Second-order bounds on the number of promoted electrons in HCaF

HCaF is linear, in the order H–Ca–F along z. It has Ca–H = 2.07 Å and Ca–F = 1.97 Å. Ĥ is the Coulomb Hamiltonian of 8 electrons (22 more are frozen) in 8 orbitals: 8σ² 3π⁴ 9σ² of Hartree–Fock (RHF) in cc-pVDZ, and the 4 virtual combinations closest to the ANO-RCC-MB space. Its rounded integrals define a finite-basis problem, not the continuum one. Energies are in Eh, with totals counted from E(RHF) = −776.832 Eh. The Fock levels are 8σ −0.539 (97% on F), 3π −0.526 (99% on F), 9σ −0.328 (65% on H), 4π 0.072 (99% on Ca), 10σ 0.096 (90% on Ca) and 11σ 0.297 (72% on Ca). Percentages are uncertified weights of orbitals on atoms and, below, of vectors in excitations i → a of the RHF determinant (only the largest are listed).

ψ is the lowest of 492 ¹A₁ states (in C₂v), and A is the number of promoted electrons, the total occupation of the orbitals that RHF leaves empty. Operators are projected on these states. Enclose ⟨A⟩ in ψ with a width quadratic in the error of the trial states φ: configuration interaction truncated by excitation rank. A sharp floor under the second level may be used. Bounds are rounded outwards. Widths are taken from the printed bounds; other table entries, intermediate steps and diagnostics use unrounded values.

As exceptions, shares of the width and ratios quoted in the text come from the printed numbers. The bound s on the sine of φ's angle to ψ is rounded up.

The one-electron matrix of A has the rounded eigenvalues 0 (×4), 1 (×4). Filling the unrounded ones from either end with 4 pairs gives A₋ = 0 ≤ A ≤ A₊ = 8. The second ¹A₁ level (90% 9σ → 10σ), rounded down, is β = 0.226. A verified Cholesky factorization of Ĥ − β plus a rank-one term proves that only ψ lies below it (this step needs the whole matrix, and is not timed below). Let E and a be the means in φ, r = (Ĥ − E)φ, σ = ‖r‖ and f = (A − a)φ. By Temple and Eckart, the sine of φ's angle to ψ is at most s = σ/√(σ² + (β − E)²).

For x ⊥ φ, subtracting [Ĥ, |x⟩⟨φ| − |φ⟩⟨x|] from A leaves ⟨A⟩ unchanged since ψ is an eigenstate (the hypervirial theorem). In φ, the mean becomes a′ = a − 2⟨r, x⟩ and the spread ρ = ‖f − Kx‖, where K is Ĥ − E projected off φ. Splitting ψ along and across φ then puts ⟨A⟩ between a′ ∓ 2sρ + s²(A∓ − a′ ∓ 2σ‖x‖), and solving Kx ≈ f removes the term linear in s.

CISDT has E = −0.0124 and σ = 0.006673, so s = 0.006673/√(0.006673² + 0.2384²) ≈ 0.0280. It has a = 0.03871, ‖f‖ = 0.2731 and ⟨r, f⟩ = 0. On f, K has mean 0.65913 and root mean square 0.69485, so the best multiple is x = (0.65913/0.69485²) f = 1.37 f, with ρ = 0.2731×√(1 − (0.65913/0.69485)²) ≈ 0.0864. With x minimizing ρ among m vectors f, Kf, …:
m | ms | ρ | ‖x‖ | a′ | 2sρ | lower | upper
0 | – | 0.273 | 0 | 0.03871 | 0.0153 | 0.023 | 0.061
1 | 2 | 0.0864 | 0.373 | 0.03871 | 0.00484 | 0.033 | 0.050
2 | 5 | 0.0532 | 0.427 | 0.03891 | 0.00297 | 0.035 | 0.049
4 | 10 | 0.0333 | 0.470 | 0.03881 | 0.00186 | 0.036 | 0.047
8 | 15 | 0.0112 | 0.521 | 0.03885 | 0.000628 | 0.0381 | 0.0458
16 | 21 | 0.000653 | 0.532 | 0.03884 | 3.65×10⁻⁵ | 0.0387 | 0.0452
32 | 31 | 9.44×10⁻⁷ | 0.532 | 0.03884 | 5.28×10⁻⁸ | 0.0388 | 0.0451

At m = 16 the bounds are 0.03884 − 3.65×10⁻⁵ − 0.000783×(0.039 + 0.0071) and 0.03884 + 3.65×10⁻⁵ + 0.000783×(7.961 + 0.0071). The two terms in ρ are then 1.1% of the width, against 81% at m = 0. The last x is 36% 9σ² → 10σ 11σ, 23% 9σ → 10σ and 20% 9σ² → 10σ², and its largest contributions to a′ − a are 4.2×10⁻⁵ (3π² 9σ² → 4π² 10σ 11σ), 2.7×10⁻⁵ (3π² 9σ² → 10σ² 11σ²) and 2.4×10⁻⁵ (3π² 9σ² → 4π² 10σ²).

Diagonalization gives 0.03889, from which these errors are counted. Each row uses the first m within 15% of its best width, and the last column divides its width by 0.0389, the distance from RHF's 0 to the uncertified true 0.0389 (A₋ or A₊ marks a bound no better than that):
φ | dimension | σ | s | error of a | of the last a′ | width at m = 0 | m used | lower | upper | relative width
RHF | 1 | 0.0933 | 0.382 | −0.039 | −0.039 | 1.2 | 0 | A₋ | 1.2 | 31
CISD | 51 | 0.0106 | 0.0447 | −0.00046 | −0.00013 | 0.065 | 8 | 0.037 | 0.056 | 0.49
CISDT | 159 | 0.00667 | 0.0280 | −0.00018 | −4.9×10⁻⁵ | 0.038 | 16 | 0.0387 | 0.0452 | 0.17
CISDTQ | 333 | 0.00122 | 0.00512 | −4.7×10⁻⁶ | −6.8×10⁻⁷ | 0.0059 | 16 | 0.03888 | 0.03911 | 0.0059

For RHF the commutator gains less than 15%. From CISD to CISDTQ, s falls 8.7-fold, the plain width 11-fold and the corrected one 83-fold. Every other configuration has A ≥ 1, so the RHF determinant has a weight of at least 0.96089 in ψ. The largest changes of occupation from RHF are 9σ −0.037, 10σ +0.016 and 11σ +0.022 (uncertified).

Changing Ca–F from 1.97 Å, with new orbitals, CISDTQ gives:
Ca–F | RHF | range | s | m | ρ | a′ | lower | upper
1.70 Å | 0 | [0, 8] | 0.0044 | 16 | 0.00060 | 0.04202 | 0.04201 | 0.04218
2.30 Å | 0 | [0, 8] | 0.0089 | 16 | 0.00080 | 0.03902 | 0.03900 | 0.03966
2.70 Å | 0 | [0, 8] | 0.015 | 16 | 0.00080 | 0.0424 | 0.0424 | 0.0441
3.20 Å | 0 | [0, 8] | 0.024 | 16 | 0.0026 | 0.0498 | 0.0496 | 0.0543